15 strictly correlated electrons in a dome-shaped cloud

In continuous three-dimensional space, 15 electrons have a density ρ ∝ √(1 − r²/4) for r < 2. Pairs at distance d repel with w = 1/√(d² + 1). V is the least mean repulsion of any plan, a joint distribution of the 15 positions with density ρ.

Bounds on V are rounded outwards (lower ones down, upper ones up), and percentages come from the printed numbers.

A first bound uses only ∫r²ρ = 15·2 = 30. As Σ_{i<j} d² = 15Σ|r_i|² − |Σr_i|², the mean d² of the 105 pairs is at most (1/7)·30 ≈ 4.29, and since w is falling and convex in d², V is at least 105 times w at that d²: V ≥ 45.6.

Upper bounds. The mean number N(r) within r is 1, 2, … at r = 0.688, 0.874, 1.01, 1.12, 1.21, 1.30, 1.38, 1.45, 1.52, 1.59, 1.66, 1.73, 1.80, 1.88. Cut ρ into 1500 thin shells of equal weight, deal them into 100 equally likely configurations, optimize each one's angles and rotate it at random. Placing electrons at N(r) = t, 1 + t, 2 + t, … for 0 < t < 1 gives V ≤ 49.6967, the zigzag t, 2 − t, 2 + t, 4 − t, 4 + t, … gives 49.6800, and annealing the deal gives 49.6766 (8 s).

Lower bounds. Suppose w ≥ g = u(r) + u(r′) + Σ_{l≤L} K_l(r, r′) P_l(cos θ) at all radii and mutual angles θ, where each kernel K_l is positive semidefinite. Summed over all pairs and self-pairs, its term is a sum of squared multipole moments, which average at least those of ρ (zero for l > 0). So V ≥ 14∫ρu + ½∬ρρK₀ − ½Σ∫ρK_l(r, r). A semidefinite program finds g in 20 radial splines, and interval arithmetic checks it everywhere, lowering it slightly where needed. Gaps to the best plan are relative to its repulsion:
L | unknowns | V ≥ | gap | time | g at r = r′ = 1.4
0 | 210 | 37.3995 | 25% | 5 s | 0.336
1 | 420 | 47.2808 | 4.8% | 8 s | 0.450 + 0.162 cos θ
2 | 630 | 48.9813 | 1.4% | 9 s | 0.478 + 0.200 cos θ + 0.059 P₂
3 | 840 | 49.5609 | 0.23% | 10 s | 0.492 + 0.224 cos θ + 0.088 P₂ + 0.028 P₃
4 | 1050 | 49.6544 | 0.045% | 13 s | 0.497 + 0.233 cos θ + 0.101 P₂ + 0.038 P₃ + 0.009 P₄
6 | 1470 | 49.6602 | 0.033% | 21 s | 0.498 + 0.236 cos θ + 0.105 P₂ + 0.042 P₃ + 0.013 P₄ + 0.002 P₅
Terms of g under 0.0005 in size are left out.

So 49.6602 ≤ V ≤ 49.6766. What follows is uncertified.

The bound's derivative approximates the Kantorovich potential v = δV/δρ; a trap −v would balance the repulsion. The last three columns are averages over the best plan, for an electron at r and for the count within r:
r | N(r) | ρ | v − v(1.9) | outward force | distance to nearest neighbour | count's variance
0.4 | 0.20 | 0.74 | 2.38 | 0.69 | 1.1 | 0.2
0.58 | 0.61 | 0.73 | 2.23 | 1.0 | 1.1 | 0.2
0.89 | 2.11 | 0.68 | 1.84 | 1.5 | 1.2 | 0.9
1.1 | 3.83 | 0.63 | 1.50 | 1.7 | 1.2 | 0.7
1.2 | 4.86 | 0.61 | 1.32 | 1.8 | 1.1 | 0.8
1.4 | 7.31 | 0.54 | 0.951 | 1.9 | 1.2 | 1.3
1.5 | 8.69 | 0.50 | 0.759 | 1.9 | 1.2 | 3.1
1.6 | 10.14 | 0.46 | 0.567 | 1.9 | 1.2 | 1.5
1.7 | 11.60 | 0.40 | 0.375 | 1.9 | 1.3 | 0.7
1.8 | 13.02 | 0.33 | 0.188 | 1.9 | 1.4 | 0.7
1.9 | 14.25 | 0.24 | 0 | 1.8 | 1.3 | 1.1

How closely the rounded series for g follow w at r = r′ = 1.4 (rounded and not yet lowered, they can slightly exceed it):
θ | w | L = 1 | L = 2 | L = 4 | L = 6
15° | 0.939 | 0.606 | 0.724 | 0.850 | 0.864
30° | 0.810 | 0.590 | 0.688 | 0.774 | 0.782
45° | 0.682 | 0.565 | 0.634 | 0.677 | 0.678
60° | 0.581 | 0.531 | 0.571 | 0.582 | 0.581
75° | 0.506 | 0.492 | 0.506 | 0.505 | 0.505
90° | 0.451 | 0.450 | 0.449 | 0.450 | 0.450
105° | 0.410 | 0.408 | 0.403 | 0.411 | 0.411
120° | 0.381 | 0.369 | 0.371 | 0.382 | 0.381
150° | 0.347 | 0.310 | 0.342 | 0.346 | 0.346
180° | 0.336 | 0.288 | 0.337 | 0.336 | 0.336

Each program's dual is a relaxed pair distribution. In any plan 15 + 2⟨Σ_{i<j} P_l(cos θ)⟩ is a mean square, but these distributions need to keep it nonnegative only for l ≤ L:
l | L = 1 | L = 2 | L = 4 | L = 6 | plan
1 | 0.2 | 0.1 | 0.03 | 0.04 | 0.1
2 | −86 | 0.8 | 0.9 | 0.8 | 0.8
3 | 36 | −80 | 1.1 | 1.7 | 2.0
4 | 85 | 93 | 1.3 | 0.8 | 0.9
5 | −10 | 9 | −8 | 0.8 | 1.8
6 | −37 | 62 | 69 | 57 | 52